Classical spins with Kitaev, pseudo-dipolar and single-ion terms on the kagome lattice, with J₁, K₁, P₂ and A

The infinite kagome lattice consists of the integer points (x, y) with x and y not both even, with metric R² = x² + xy + y². Each site has a classical unit vector S in three dimensions, and each pair of class 1 has the energy J₁ S·S′ + K₁ S_γS′_γ and each pair of class 2 has the energy P₂(n·S)(n·S′). For the separation (x, y) from S to S′, n is the shortest integer vector along (x + y, −x, −y), and γ is the axis on which n vanishes. Each site adds A(S_x + S_y + S_z)².

class | R² | example | pairs per site
1 | 1 | (1,0) to (0,1) | 2
2 | 3 | (−1,0) to (0,1) | 2

Bound the ground-state energy per site, E₀, for (J₁, K₁, P₂, A) = (−1, −2, −1, 1), (6, 6, −1, −3), (−4, −1, 2, 2) and (1, −2, 2, 1).

Decimal bounds are rounded outwards (lower ones down, upper ones up). Gaps come from the printed bounds.

The Luttinger–Tisza method relaxes |S| = 1 on every site to ⟨|S|²⟩ = 1 on average. The energy is then a quadratic form in Fourier modes, so E₀ ≥ min λ(k), where λ is the lowest eigenvalue of Λ = ½ Σ M e^(ik·r), summed over the separations r from one sublattice to another, with M the matrix of a bond S·MS′ (and twice the single-ion matrix at r = 0). Here k·r = ux + vy, and the sublattices are those of (0,1), (1,0) and (1,1). The nonzero upper entries are
Λ(1x,1x) = Λ(1x,1y) = Λ(1x,1z) = Λ(1y,1y) = Λ(1y,1z) = Λ(1z,1z) = Λ(2x,2x) = Λ(2x,2y) = Λ(2x,2z) = Λ(2y,2y) = Λ(2y,2z) = Λ(2z,2z) = Λ(3x,3x) = Λ(3x,3y) = Λ(3x,3z) = Λ(3y,3y) = Λ(3y,3z) = Λ(3z,3z) = A
Λ(1x,2x) = J₁ cos(u−v) + K₁ cos(u−v) + 4P₂ cos(u+v)
Λ(1x,2y) = Λ(1x,2z) = Λ(1y,2x) = Λ(1z,2x) = −2P₂ cos(u+v)
Λ(1x,3x) = Λ(1y,3y) = J₁ cos u + P₂ cos(u−2v)
Λ(1x,3y) = Λ(1y,3x) = P₂ cos(u−2v)
Λ(1x,3z) = Λ(1y,3z) = Λ(1z,3x) = Λ(1z,3y) = −2P₂ cos(u−2v)
Λ(1y,2y) = Λ(1z,2z) = J₁ cos(u−v) + P₂ cos(u+v)
Λ(1y,2z) = Λ(1z,2y) = P₂ cos(u+v)
Λ(1z,3z) = J₁ cos u + K₁ cos u + 4P₂ cos(u−2v)
Λ(2x,3x) = Λ(2z,3z) = J₁ cos v + P₂ cos(2u−v)
Λ(2x,3y) = Λ(2y,3x) = Λ(2y,3z) = Λ(2z,3y) = −2P₂ cos(2u−v)
Λ(2x,3z) = Λ(2z,3x) = P₂ cos(2u−v)
Λ(2y,3y) = J₁ cos v + K₁ cos v + 4P₂ cos(2u−v)

Symmetric points of the zone, with some exact eigenvalues, are:
k₁ = (0°, 0°): −J₁ − K₁ − 9P₂, and eight more
k₂ = (90°, 0°): −J₁, 0 (×2), J₁, 3A, and four more
k₃ = (−60°, 60°): (J₁ + K₁ − 18P₂)/2, and eight more

For (−1, −2, −1, 1), the largest singular value of M is 3 in class 1 and 6 in class 2, and the single-ion term is at least 0, so term by term E₀ ≥ −2·3 − 2·6 = −18.
In floating point, λ = −10.2982, −3.7720, −5.3262 at the symmetric points. The least found is −10.2982, at k₁. A grid of N steps along each reciprocal period misses at most B(2π/N)²/8, where B sums bounds on Λ's second derivatives in those phases. With B = 37/2, the grids N = 8, 64, 8192 (refined only where needed, in interval arithmetic) each have the least λ = −10.2982, and so prove E₀ ≥ −11.8, −10.321, −10.2983, in 0.1 s.
Noncoplanar spins with periods (2,0), (0,2), pointing along [−1596,1139,393] at (1,0); [−1596,393,1139] at (0,1); [−295,191,191] at (1,1), have energies per site, coupling by coupling, of (−1.846490, −1.574572, −6.540388, 0.016453) and E ≤ −9.9449. So −10.2983 ≤ E₀ ≤ −9.9449. Relative to the size of the upper bound, the gaps were 81% (terms) and 3.6% (Luttinger–Tisza).

For (6, 6, −1, −3), the largest singular value of M is 12 in class 1 and 6 in class 2, and the single-ion term is at least −9, so term by term E₀ ≥ −2·12 − 2·6 − 9 = −45.
Here λ = −18.3823, −19.3723, −17.1240 at the symmetric points. The least found is −19.3723, at k₂. With B = 21, the grids N = 8, 64, 8192 each have the least λ = −19.37228, and so prove E₀ ≥ −21.0, −19.398, −19.3723, in 0.2 s. The eigenvector at (90°, 0°) would need |S|² = (0, 3/2, 3/2) on the sublattices.
Noncoplanar spins, optimized in the 12-site cell with periods (4,0), (0,4) (directions not listed), have energies (−5.978089, −5.979305, −3.761933, −3.340668) and E ≤ −19.0599. So −19.3723 ≤ E₀ ≤ −19.0599. The gaps were 136% (terms) and 1.6% (Luttinger–Tisza).

For (−4, −1, 2, 2), the largest singular value of M is 5 in class 1 and 12 in class 2, and the single-ion term is at least 0, so term by term E₀ ≥ −2·5 − 2·12 = −34.
Here λ = −13, −16.6788, −41/2 at the symmetric points. The least found is −41/2, at k₃. With B = 38, the grids N = 8, 64, 8192 have the least λ = −19.7545, −20.4865, −20.5000, and so prove E₀ ≥ −22.7, −20.533, −20.5001, in 0.1 s.
Coplanar spins with periods (2,2), (−2,4), pointing along [1,−1,0] at (1,0), (3,0); [1,0,−1] at (0,1); [0,1,−1] at (1,1), (1,3); [−1,0,1] at (2,1), (0,3); [−1,1,0] at (1,2); [0,−1,1] at (3,1), have energies (−4/3, −1/3, −18, 0) and E = −59/3. So −20.5001 ≤ E₀ ≤ −59/3. The gaps were 73% (terms) and 4.2% (Luttinger–Tisza).

For (1, −2, 2, 1), the largest singular value of M is 1 in class 1 and 12 in class 2, and the single-ion term is at least 0, so term by term E₀ ≥ −2·1 − 2·12 = −26.
Here λ = −17, −12.3899, −37/2 at the symmetric points. The least found is −37/2, at k₃. With B = 73/2, the grids N = 8, 64, 8192 have the least λ = −17.5988, −18.4855, −18.5000, and so prove E₀ ≥ −20.5, −18.530, −18.5001, in 0.1 s.
Coplanar spins with periods (2,2), (−2,4), pointing along [1,−1,0] at (1,0), (3,0); [1,0,−1] at (0,1); [0,1,−1] at (1,1), (1,3); [−1,0,1] at (2,1), (0,3); [−1,1,0] at (1,2); [0,−1,1] at (3,1), have energies (1/3, −2/3, −18, 0) and E = −55/3. So −18.5001 ≤ E₀ ≤ −55/3. The gaps were 42% (terms) and 0.91% (Luttinger–Tisza).